Lattice gas on the square lattice of alternating rows, with V₁, V₁′, V₁″, V₃″, ε_A and ε_B

The infinite square lattice of alternating rows consists of the integer points (x, y), of type A for even y and B for odd y, with metric R² = x² + y². Each site has an occupation n = 0 or 1, and H = Σ V nᵢnⱼ, counting each pair once, with couplings labelled by symmetry class. A particle also costs ε_A on type A and ε_B on type B.

class | R² | example | pairs per site
1 | 1 | (0,0) to (0,1), A–B | 1
1′ | 1 | (0,0) to (1,0), A–A | 1/2
1″ | 1 | (0,1) to (1,1), B–B | 1/2
3″ | 4 | (0,−1) to (0,1), B–B, ends share 1 class-1 neighbour | 1/2

Bound the least energy per site E₀ at each density θ from 0 to 1, for (V₁, V₁′, V₁″, V₃″, ε_A, ε_B) = (5, 4, 1, −1, 0, 4), (20, 16, 18, 1, 0, 10) and (20, 5, 2, 9, 16, 0).

With spatial averages θ = ⟨n⟩ and P = ⟨nᵢnⱼ⟩, the energy per site is E = V₁P₁ + (1/2)V₁′P₁′ + (1/2)V₁″P₁″ + (1/2)V₃″P₃″ + (1/2)ε_A θ_A + (1/2)ε_B θ_B. An inequality that holds in every state of a small cluster can be averaged over all the cluster's symmetry images. That makes it a linear constraint on these moments in any configuration, periodic or not. Below, a, b, c, … are the values on a cluster's sites, in order, and brackets give the classes of their pairs. Coexisting domains of two structures attain the chord between their points (θ, E). Kanamori's method proves a chord to be E₀ by writing E minus the chord as a sum of nonnegative terms. Overall θ = (θ_A + θ_B)/2.

For (5, 4, 1, −1, 0, 4), E = 2θ_B + 5P₁ + 2P₁′ + (1/2)P₁″ − (1/2)P₃″. A search of periodic cells suggests these structures, with moments (θ_A, θ_B, P₁, P₁′, P₁″, P₃″):
I: the empty lattice; (0, 0, 0, 0, 0, 0); θ = 0, E = 0
II: particles only where 2x + y ≡ 0 mod 4 (4-site cell); (1/2, 0, 0, 0, 0, 0); θ = 1/4, E = 0
III: particles only where x + y ≡ 0 mod 2 (4-site cell); (1/2, 1/2, 0, 0, 0, 1/2); θ = 1/2, E = 3/4
IV: vacancies only where 2x + y ≡ 0 mod 4 (4-site cell); (1/2, 1, 1/2, 0, 1, 1); θ = 3/4, E = 9/2
V: the full lattice; (1, 1, 1, 1, 1, 1); θ = 1, E = 9

On the pair a (0,−1), b (0,1) [types BB; in class 3″], L₁ = ⟨a(1−b)⟩ = θ_B − P₃″ ≥ 0.
Chord I–II is exact, as E = (1/2)L₁ + (3/2)θ_B + 5P₁ + 2P₁′ + (1/2)P₁″ ≥ 0.
On (0,0), (1,0) [types AA; in class 1′], L₂ = ⟨(1−a)(1−b)⟩ = 1 − 2θ_A + P₁′ ≥ 0.
Chord II–III is exact, as E − (3θ − 3/4) = (1/2)L₁ + (3/4)L₂ + 5P₁ + (5/4)P₁′ + (1/2)P₁″ ≥ 0.
On (0,0), (0,1) [types AB; in class 1], L₃ = ⟨(1−a)(1−b)⟩ = 1 − θ_A − θ_B + P₁ ≥ 0.
On (0,1), (1,1) [types BB; in class 1″], L₄ = ⟨(1−a)(1−b)⟩ = 1 − 2θ_B + P₁″ ≥ 0.
Chord III–IV is exact, as E − (15θ − 27/4) = (1/2)L₁ + (5/4)L₂ + 5L₃ + (1/2)L₄ + (3/4)P₁′ ≥ 0.
Chord IV–V is exact, as E − (18θ − 9) = 2L₂ + 5L₃ + (1/2)L₄ + (1 − θ_B) + (1/2)(1 − P₃″) ≥ 0.

So at chemical potential μ the ground state has θ = 1/4 for 0 < μ < 3, θ = 1/2 for 3 < μ < 15 and θ = 3/4 for 15 < μ < 18. A linear program at fixed θ also bounds E₀, starting from the range that the one-site moments leave each term alone (Fréchet's inequalities). At the θ of II, III and IV these already give E₀ ≥ 0, 3/4 and 9/2, which they attain. The L add nothing there.

For (20, 16, 18, 1, 0, 10), E = 5θ_B + 20P₁ + 8P₁′ + 9P₁″ + (1/2)P₃″. The candidates are:
I: θ = 0, E = 0
II: θ = 1/4, E = 0
VI: particles only where 4x + y ≡ 0, 2, 5 mod 8 (8-site cell); (1/2, 1/4, 0, 0, 0, 0); θ = 3/8, E = 5/4
III: θ = 1/2, E = 11/4
VII: vacancies only where 2x + y ≡ 1 mod 4 (4-site cell); (1, 1/2, 1/2, 1, 0, 0); θ = 3/4, E = 41/2
V: θ = 1, E = 85/2

Chord I–II is exact, as E = 5θ_B + 20P₁ + 8P₁′ + 9P₁″ + (1/2)P₃″ ≥ 0.
Chord II–VI is exact, as E − (10θ − 5/2) = (5/2)L₂ + 20P₁ + (11/2)P₁′ + 9P₁″ + (1/2)P₃″ ≥ 0.
On the straight row a (0,−1), b (0,0), c (0,1) [types BAB; ab, bc in class 1; ac in 3″], the integer N = a+b+c has ⟨N⟩ = θ_A + 2θ_B and ⟨N²⟩ = θ_A + 2θ_B + 4P₁ + 2P₃″, so (N−1)(N−2) ≥ 0 gives L₅ = 1 − θ_A − 2θ_B + 2P₁ + P₃″ ≥ 0.
Chord VI–III is exact, as E − (12θ − 13/4) = (11/4)L₂ + (1/2)L₅ + 19P₁ + (21/4)P₁′ + 9P₁″ ≥ 0.
Chord III–VII is exact, as E − (71θ − 131/4) = 8L₂ + 19L₃ + (21/4)L₄ + (1/2)L₅ + (15/4)P₁″ ≥ 0.
On the sites of L₁, L₆ = ⟨(1−a)(1−b)⟩ = 1 − 2θ_B + P₃″ ≥ 0.
Chord VII–V is exact, as E − (88θ − 91/2) = 8L₂ + 20L₃ + 9L₄ + (1/2)L₆ + 8(1 − θ_A) ≥ 0.
So θ = 1/4 for 0 < μ < 10, θ = 3/8 for 10 < μ < 12, θ = 1/2 for 12 < μ < 71 and θ = 3/4 for 71 < μ < 88. At θ = 1/2 the linear program's bound, with Fréchet's inequalities always kept, drops from 11/4 to 5/2 without L₅. No other single L matters there.

For (20, 5, 2, 9, 16, 0), E = 8θ_A + 20P₁ + (5/2)P₁′ + P₁″ + (9/2)P₃″. The candidates are:
I: θ = 0, E = 0
VIII: particles only where 2x + y ≡ 1 mod 4 (4-site cell); (0, 1/2, 0, 0, 0, 0); θ = 1/4, E = 0
IX: vacancies on type A and particles on type B; (0, 1, 0, 0, 1, 1); θ = 1/2, E = 11/2
X: vacancies only where 4x + y ≡ 0, 2, 5 mod 8 (8-site cell); (1/2, 3/4, 1/4, 0, 1/2, 1/2); θ = 5/8, E = 47/4
IV: θ = 3/4, E = 39/2
V: θ = 1, E = 36

Chord I–VIII is exact, as E = 8θ_A + 20P₁ + (5/2)P₁′ + P₁″ + (9/2)P₃″ ≥ 0.
Chord VIII–IX is exact, as E − (22θ − 11/2) = L₄ + 3L₅ + (3/2)L₆ + 14P₁ + (5/2)P₁′ ≥ 0.
Chord IX–X is exact, as E − (50θ − 39/2) = 14L₃ + L₄ + 3L₅ + (3/2)L₆ + (5/2)P₁′ ≥ 0.
Chord X–IV is exact, as E − (62θ − 27) = (3/2)L₂ + 20L₃ + L₄ + (9/2)L₆ + P₁′ ≥ 0.
Chord IV–V is exact, as E − (66θ − 30) = (5/2)L₂ + 20L₃ + L₄ + (9/2)L₆ + 2(1 − θ_B) ≥ 0.
So θ = 1/4 for 0 < μ < 22, θ = 1/2 for 22 < μ < 50, θ = 5/8 for 50 < μ < 62 and θ = 3/4 for 62 < μ < 66. At θ = 1/2 the linear program's bound drops from 11/2 to 4 without L₅. No other single L matters there.

The searches whose results were kept took 0.5 s.